Vibrational levels v = 0 to 6 of ⁸¹Br³⁵Cl

The ¹Σ⁺ state of ⁸¹Br³⁵Cl, not rotating, is modelled in cm⁻¹ on the whole line by

H = −1.995 d²/dx² + V, V = 23590y² + 1300y³ + 200y⁴ − 800y⁵, y = 1 − e⁻ˣ < 1.

Here x = 1.7(r − 2.159) for a bond length r in Å, and the reduced mass 24.417 u gives the kinetic coefficient K = 1.995. V was fitted to CCSD(T)/def2-TZVPP energies from 1.96 to 2.47 Å (rms error 0.2 cm⁻¹ about its unrounded minimum) and made to keep a single well outside that range; the rounded numbers define H.

Enclose the eigenvalues E₀ < … < E₆. Could a single Morse curve have these 7 levels? All claims are about this model, not about experiment.

Bounds, including derived ones and any figure marked "at least", are rounded outwards (lower ones down, upper ones up). Unless stated otherwise, widths and differences come from the printed numbers.

A lower bound on E₆ from a trial function needs one on E₇ first. The Morse curve M = 23300(y + 0.004)² − 18 lies under V, since V − M ≈ 17.63 − 186.4y + 290y² + 1300y³ + 200y⁴ − 800y⁵ is never negative for y ≤ 1 (Sturm's theorem). Its levels, 432.9255(v + ½) − 1.995(v + ½)² − 18, are lower bounds by the min–max principle: E₀ ≥ 197.9, E₁ ≥ 626.8, E₂ ≥ 1051.8, E₃ ≥ 1472.8, E₄ ≥ 1889.7, E₅ ≥ 2302.7, E₆ ≥ 2711.7 and E₇ ≥ 3116.7.

As trial functions take φ_v = exp(−(108.6 − v)x − 108.9e⁻ˣ) L_v^(217.2 − 2v)(217.8e⁻ˣ), with L a Laguerre polynomial. They are the eigenfunctions of a Morse curve close to 23659(y + 0.00184)², and their mean energies ε and variances σ² are rational. Kato's inequalities, ε − σ²/(β − ε) ≤ E_v ≤ ε + σ²/(ε − α) for E_(v−1) ≤ α < ε < β ≤ E_(v+1), pass each level's best bound so far to its neighbour. Going down, the first step is 2743.0628 − 99.625/(3116.7 − 2743.0628) for E₆. Going up from E₀ ≤ 216.528, the first step is 646.7253 + 50.876/430.1973 for E₁.

v | ε | σ² | lower | upper
0 | 216.5276 | 23.04 | 216.473 | 216.528
1 | 646.7253 | 50.876 | 646.605 | 646.844
2 | 1073.2958 | 51.540 | 1073.173 | 1073.417
3 | 1496.2267 | 42.45 | 1496.125 | 1496.328
4 | 1915.5060 | 38.88 | 1915.412 | 1915.599
5 | 2331.1219 | 54.116 | 2330.990 | 2331.253
6 | 2743.0628 | 99.625 | 2742.796 | 2743.305

Lehmann's method uses all functions at once: if (H − λ)(H − 3116.7) is negative on a j-dimensional space, at least j levels lie between λ and 3116.7, and as at most 7 lie below that, E_(7−j) > λ. Take exp(−(102.6 + k)x − 108.9e⁻ˣ) for k = 0, …, N − 1, which span φ₀ to φ₆ at N = 7. With Ritz values from above, the widths for some of the levels, in parts per million of the fundamental (430.2 cm⁻¹), are as follows. The first row is the table above, and the others are taken before rounding. Only the first row's time includes optimizing the exponents.

functions | E₀ | E₁ | E₃ | E₄ | E₅ | E₆ | time
one each | 130 | 560 | 470 | 430 | 610 | 1200 | 700 ms
N = 7 | <0.001 | 0.0023 | 5.7 | 53 | 130 | 500 | 8 ms
N = 11 | <0.001 | <0.001 | <0.001 | <0.001 | 0.0085 | 0.17 | 10 ms
N = 15 | <0.001 | <0.001 | <0.001 | <0.001 | <0.001 | <0.001 | 20 ms

For v = 2 and 3, ε is provably below E_v (by up to 0.012), so the mean alone would have been a false upper bound. The best of these enclosures for ⁸¹Br³⁵Cl, rounded outwards, are:

v | E_v | E_v − 2E_(v−1) + E_(v−2)
0 | [216.47565, 216.47566] | –
1 | [646.71496, 646.71497] | –
2 | [1073.30621, 1073.30622] | [−3.64808, −3.64804]
3 | [1496.23902, 1496.23903] | [−3.65846, −3.65842]
4 | [1915.50311, 1915.50312] | [−3.66874, −3.66870]
5 | [2331.08835, 2331.08836] | [−3.67887, −3.67883]
6 | [2742.98477, 2742.98478] | [−3.68884, −3.68880]

A Morse spectrum has equal second differences, so these levels are not one. Extrapolating it from the lowest three gives 15E₂ − 24E₁ + 10E₀ for v = 6. That lies in [2743.19037, 2743.19086], and is too high by at least 0.20 cm⁻¹.

Gaps and ratios use the printed bounds unless stated. Intermediate decimals and uncertified values are each rounded from full precision.